Spin conditions in density-matrix bounds: NO⁻, (8e, 6o)

The bond length is set to 1.25 Å. H is the Coulomb Hamiltonian of 8 electrons in the 6 natural orbitals of a CASSCF/cc-pVDZ solution, averaged equally over ³A₂ and ¹A₂, with 4 inner orbitals (4 a₁) kept full. This finite model is defined by its integrals in double precision, and its lower bounds say nothing about the continuum.

Orbitals (C2v labels; main atomic weights):
1 (b₁), 2 (b₂): π; O 2p 68%, N 2p 32%
3 (a₁): σ; O 2p 55%, N 2p 42%
4 (b₁), 5 (b₂): π*; N 2p 67%, O 2p 31%
6 (a₁): σ*; N 2p 43%, O 2p 30%

The determinant Φ with occupations |222110⟩ and unpaired spins up lies at −129.2024 hartree. E is H's lowest triplet eigenvalue, in millihartree (mEh) from there, and −E will be called the correlation energy. How much does each way of imposing the spin tighten the lower bound, and can the bounds order the triplet and the singlet of this H?

Energy bounds are rounded outwards (lower ones down, upper ones up). The gaps and percentages that follow come from the printed numbers.

⟨H⟩ is linear in the one- and two-electron density matrices (the moments), so its minimum under conditions that every state obeys is a lower bound, here certified in interval arithmetic. The minimizing moments are called the optimum. With annihilators a, occupations n = a†a and their total N, ⟨B†B⟩ ≥ 0 for any linear combination B of monomials aa (D), a†a† (Q) or a†a (G). For aaa (T1) or a†aa (T2), the three-electron terms cancel in ⟨B†B + BB†⟩ ≥ 0. T2′ is ⟨B†B + CC†⟩ ≥ 0, where C is of type a†aa and B adds single annihilators to it.

Full CI (28 ³A₂ functions) gives a state Ψ with the leading weights |222110⟩ 0.963, |112220⟩ 0.012, |121211⟩ 0.0084, |211121⟩ 0.0084, |220112⟩ 0.0064, |111221⟩ 0.00056 and occupations 1.978, 1.978, 1.969, 1.022, 1.022, 0.032. Ψ proves E ≤ −67.640 and is numerically exact, so a lower bound's gap to that is its own slack. The lowest singlet (¹A₁, led by |222020⟩ 0.476, |222200⟩ 0.476) is at most −31.841 and the lowest quintet (⁵B₁, led by |212111⟩ 0.974, |112211⟩ 0.020) is at most 631.9.

With only ⟨X(N − 8)⟩ = 0, for X = 1 or a†a, every spin is admitted. ⟨X(S_z − 1)⟩ = 0 admits every S ≥ 1. ⟨S²⟩ = 2 on spin-averaged moments admits mixtures, such as 2/3 singlet and 1/3 quintet (2/3×0 + 1/3×6 = 2). Those trial states give 2/3×(−31.841) + 1/3×631.9 ≈ 189.4, which is above E, so this mixture does no harm. One can also fix ⟨S²⟩ together with any S_z of the triplet. In the top component, S_z = 1, which is Ψ's and has 5 ↑ and 3 ↓ electrons, ⟨S₋S₊⟩ = 2 − 1×2 = 0, so ⟨XS₊⟩ = 0 as well.

Lower bounds on E, with gaps over the correlation energy:
imposed | moments | DQG | DQG+T1 | DQG+T1+T2′ | seconds | ⟨S²⟩ at DQG
no spin | 120 | −73.70 (9.0%) | −71.76 (6.1%) | −68.202 (0.83%) | 0.03/0.06/0.2 | 1.98
S², averaged | 120 | −72.63 (7.4%) | −71.24 (5.3%) | −68.200 (0.83%) | 0.03/0.05/0.2 | 2.00
S_z = 1 alone | 276 | −69.175 (2.3%) | −68.757 (1.7%) | −67.796 (0.23%) | 0.08/0.1/0.8 | 2.00
S², S_z = 0 | 276 | −71.66 (5.9%) | −70.89 (4.8%) | −68.098 (0.68%) | 0.08/0.1/0.8 | 2.00
S², S_z = 1, S₊ | 276 | −69.175 (2.3%) | −68.755 (1.6%) | −67.769 (0.19%) | 0.08/0.2/0.8 | 2.00

The top component closes 69% of the averaged DQG gap.

Even in the top component, the DQG optimum violates T1, for example on orbitals 1 [π], 3 [σ], 4 [π*] and 6 [σ*]. Take B₁ = a₆↓a₆↑a₄↓ and B₂ = a₆↓a₃↓a₁↑ (braces are anticommutators).
rounded mean of | Ψ | DQG
{B₁†, B₁} = n₄↓n₆↑n₆↓ + (1−n₄↓)(1−n₆↑)(1−n₆↓) = 1 − n₄↓ − n₆↑ − n₆↓ + n₄↓n₆↑ + n₄↓n₆↓ + n₆↑n₆↓ | 0.96329 | 0.96139
{B₂†, B₂} = n₁↑n₃↓n₆↓ + (1−n₁↑)(1−n₃↓)(1−n₆↓) | 0.00043 | 0.00004
{B₁†, B₂} = [n₆↓ + (1−n₆↓)]a†₄↓a†₆↑a₃↓a₁↑ = a†₄↓a†₆↑a₃↓a₁↑ | 0.01360 | 0.01525
In the last column the cross term's size exceeds the Cauchy–Schwarz limit √(0.96139×0.00004) = 0.00620. For B = B₁ − 40B₂, ⟨B†B + BB†⟩ = 0.96139 + 1600×0.00004 − 80×0.01525 = −0.19461, against 0.56329 in Ψ. Alone, this 2×2 block gives E ≥ −69.140, closing 2.3% of the gap.

There too, the DQG optimum violates T2, for example on orbitals 1 [π], 3 [σ], 4 [π*] and 6 [σ*]. Take B₁ = a†₆↑a₃↓a₁↓ and B₂ = a†₁↑a₄↓a₁↓.
rounded mean of | Ψ | DQG
{B₁†, B₁} = n₁↓n₃↓(1−n₆↑) + (1−n₁↓)(1−n₃↓)n₆↑ = n₆↑ + n₁↓n₃↓ − n₁↓n₆↑ − n₃↓n₆↑ | 0.96330 | 0.96136
{B₂†, B₂} = (1−n₁↑)n₁↓n₄↓ + n₁↑(1−n₁↓)(1−n₄↓) | 0.00019 | 0.00005
{B₁†, B₂} = [n₁↓ + (1−n₁↓)]a†₁↑a†₃↓a₆↑a₄↓ = a†₁↑a†₃↓a₆↑a₄↓ | 0.01360 | 0.01525
For B = B₁ − 41B₂, the last column gives ⟨B†B + BB†⟩ = 0.96136 + 1681×0.00005 − 82×0.01525 = −0.20509, against 0.16749 in Ψ. Alone, this 2×2 block gives E ≥ −69.170, closing 0.3% of the gap.

With averaged moments, the DQG optimum violates T1, for example on orbitals 3 [σ] and 6 [σ*]. For B = a₆↑a₃↓a₃↑, {B†, B} = n₃↑n₃↓n₆↑ + (1−n₃↑)(1−n₃↓)(1−n₆↑) = 1 − n₃↑ − n₃↓ − n₆↑ + n₃↑n₃↓ + n₃↑n₆↑ + n₃↓n₆↑ has the mean 0.0005 in the averaged Ψ, but −0.0013 in that optimum.

The singlet is bounded with averaged moments and ⟨S²⟩ = 0. With the top component's bounds and the two trial energies, that encloses its height above the triplet.
conditions | singlet ≥ | at least | at most
DQG | −35.95 | −35.95 − (−67.640) = 31.690 | −31.841 − (−69.175) = 37.334
DQG+T1 | −35.55 | −35.55 − (−67.640) = 32.090 | −31.841 − (−68.755) = 36.914
DQG+T1+T2′ | −32.329 | −32.329 − (−67.640) = 35.311 | −31.841 − (−67.769) = 35.928
DQG proves that the triplet is the lower of the two in these orbitals, and the last rung pins the splitting to a width of 0.617, or 1.7% of the trial energies' difference.